The order of the low levels of CH⁵⁺ at R = 0.8 bohr

Two electrons move in the continuum around fixed nuclei: C and H are a distance R apart, where R = 0.8. In atomic units Ĥ = h₁ + h₂ + 1/r₁₂, with h = −∇²/2 − 6/r_C − 1/r_H. Energies omit the nuclear repulsion, 6/0.8 = 7.5. The point group is C∞v, of whose rotations about the z axis only multiples of 45° are used to sort the states. Levels are numbered 1¹Σ⁺, 2¹Σ⁺, … in each sector. How much of their order can be proved?

Bounds are rounded outwards (lower ones down, upper ones up). Gaps come from the printed numbers.

The states of h below −2.1 are counted by the eigenvalues above 1 of its Birman–Schwinger kernel. Expanding that in 1300 Sturmians, with a bound on the rest, shows that eigenvalue number 15 is at most 0.881, so there are only 14: 6×σ + 3×π + δ. Gaussian orbitals |i⟩ approximate those, and 3×π + 5×σ + δ more allow for correlation. Bounds on their residuals prove h ≥ Σ eᵢ|i⟩⟨i| − 2.1(1 − P), where P projects on all 27. These are the main ones used below, with their radius about the centre of charge, their mean inverse distance from each kind of centre (which shows where they sit) and their e:

orbital | √⟨r²⟩ | ⟨1/r_C⟩ | ⟨1/r_H⟩ | e
1σ | 0.309 | 6.00 | 1.26 | −19.256
2σ | 0.828 | 1.59 | 2.04 | −6.319
1π | 0.868 | 1.56 | 1.04 | −5.505
3σ | 1.05 | 1.55 | 0.75 | −5.242

Without repulsion a configuration has its bare energy, the sum of its e. A state with an electron outside P is only known to lie above −19.256 − 2.1 = −21.356, a ceiling on every bound from these orbitals. Bazley's projection restores part of the repulsion: by Cauchy–Schwarz, 1/r₁₂ is at least the operator that is (Q r₁₂ Q)⁻¹ on a set Q of configurations and 0 elsewhere, so that replacement lowers every level. Here Q holds all 729 products, and the true Ĥ in the same space gives upper bounds (11 s). Each gap is relative to the level's distance below the one-electron ion at −19.255.

level | leading configuration (uncertified) | its bare energy | lower | upper | gap
1¹Σ⁺ | (1σ)² 99% | −19.256 − 19.256 = −38.512 | −35.167 | −34.907 | 1.7%
1³Σ⁺ | 1σ 2σ 98% | −19.256 − 6.319 = −25.575 | −24.302 | −24.281 | 0.42%
2¹Σ⁺ | 1σ 2σ 97% | −19.256 − 6.319 = −25.575 | −24.134 | −24.072 | 1.3%
1³Π | 1σ 1π 98% | −19.256 − 5.505 = −24.761 | −23.440 | −23.423 | 0.41%
2³Σ⁺ | 1σ 3σ 97% | −19.256 − 5.242 = −24.498 | −23.322 | −23.308 | 0.35%
1¹Π | 1σ 1π 96% | −19.256 − 5.505 = −24.761 | −23.314 | −23.272 | 1.0%
3¹Σ⁺ | 1σ 3σ 96% | −19.256 − 5.242 = −24.498 | −23.168 | −23.121 | 1.2%

The same calculation puts every other level at −21.412 or above, so exactly 3·1 + 1·2 + 2·3 + 1·6 = 17 states lie lower, counting each level's spin and spatial degeneracy. The proved order is 1¹Σ⁺ < 1³Σ⁺ < 2¹Σ⁺ < 1³Π < {2³Σ⁺, 1¹Π} < 3¹Σ⁺, with overlapping enclosures in braces.

Separate Temple–Lehmann bounds with correlated Gaussians narrow 1¹Σ⁺ to [−34.9175967, −34.9175843], 1³Σ⁺ to [−24.287318, −24.286629], 2¹Σ⁺ to [−24.08352, −24.08308], 1³Π to [−23.42699, −23.42590] and 3¹Σ⁺ to [−23.12761, −23.12704].

Where one configuration makes up at least half of both a triplet and a singlet of the same symmetry, the best of these enclosures test Hund's rule. The means are those of the pure configuration in each spin:

configuration | levels | ⟨r₁₂⟩ | ⟨1/r₁₂⟩ | singlet − triplet | lower level
1σ 2σ | 1³Σ⁺, 2¹Σ⁺ | 0.883, 0.842 | 1.34, 1.60 | [0.203109, 0.204238] | triplet
1σ 1π | 1³Π, 1¹Π | 0.862, 0.813 | 1.40, 1.62 | [0.11190, 0.15499] | triplet
1σ 3σ | 2³Σ⁺, 3¹Σ⁺ | 0.969, 0.944 | 1.23, 1.49 | [0.18039, 0.19496] | triplet